Gap of a frustration-free condensate with 4 modes

N bosons with annihilators a, b, c, d have the Hamiltonian H/N, where H = B₁†B₁ + 2B₂†B₂ + 2B₃†B₃ + 3B₄†B₄ + 2B₅†B₅ + 3B₆†B₆ + B₇†B₇ and
B₁ = a² − bd
B₂ = ab − ac
B₃ = ab − b²
B₄ = ab − bc
B₅ = ab − bd
B₆ = ab − cd
B₇ = c² − d²
Bound the least nonzero level Δ as N → ∞.

All bounds are rounded outwards (lower ones down, upper ones up). The percentage width comes from the printed bounds.

H is a sum of positive terms hᵢⱼ, one for each pair of particles. On monomials in the creation operators it acts by differentiation, and is an integer matrix. Two particles: H = [[2,0,0,0,0,−1,0], [0,12,−2,−4,−3,−2,−3], [0,−2,2,0,0,0,0], [0,−2,0,4,0,0,0], [0,−3,0,0,3,0,0], [−2,−2,0,0,0,3,0], [0,−3,0,0,0,0,3]] on a²,ab,ac,b²,bc,bd,cd; H = [[2,−2], [−2,2]] on c²,d²; and H = 0 on any other pair. So a pair term has norm at most 14.898.

Upper bounds. A condensate φ on which every B vanishes has zero energy. Move one boson to an eigenvector of the weighted sum of ∇B∇Bᵀ/|φ|². That state is an eigenstate of H/N up to an error of order 1/√N, so each nonzero eigenvalue x is at least Δ. For example, by amplitudes a:b:c:d,
1:1:1:1 has [[14,−1,−6,−7], [−1,8,−5,−2], [−6,−5,12,−1], [−7,−2,−1,10]]/4, x(8x³ − 88x² + 300x − 317) = 0, so Δ ≤ 2.1282.

Lower bounds. H² sums products of pair terms that coincide (≥ 0), share one particle (T) or are disjoint (R ≥ 0). If T + tR ≥ κH for n particles and some fixed t, averaging over the n-subsets of N particles gives T + tR(n − 3)/(N − 3) ≥ κH(N − 2)/(n − 2). For large N the left side is at most H², so Δ ≥ κ/(n − 2).

Lower bounds on Δ as n grows. Knabe's version uses only the n-particle gap ε and the pair term's norm, and the other columns are κ/(n − 2):
n | largest matrix | gap ε of H ≥ | Knabe (ε − 14.898)/(n − 2) | t = 0 | t = 1 | t = 100 | seconds
3 | 20 | 1.104 | none | fails (≈ −2.6) | fails (≈ −2.6) | fails (≈ −2.6) | 0.02
4 | 35 | 3.02 | none | fails (≈ −0.74) | fails (≈ −0.0014) | 1.40 | 0.03
5 | 56 | 6.197 | none | fails (≈ −0.20) | 0.874 | 2.111 | 0.03
7 | 120 | 11.77 | none | 0.522 | 1.60 | 2.1206 | 0.07
10 | 286 | 18.33 | 0.429 | 0.967 | 1.83 | 2.1240 | 0.3

So 2.1240 ≤ Δ ≤ 2.1282, a width of 0.20% of the upper bound. A worst state (uncertified) at n = 10, t = 100 has mean composition 24:27:23:26%, against 25:25:25:25% for the best condensate above.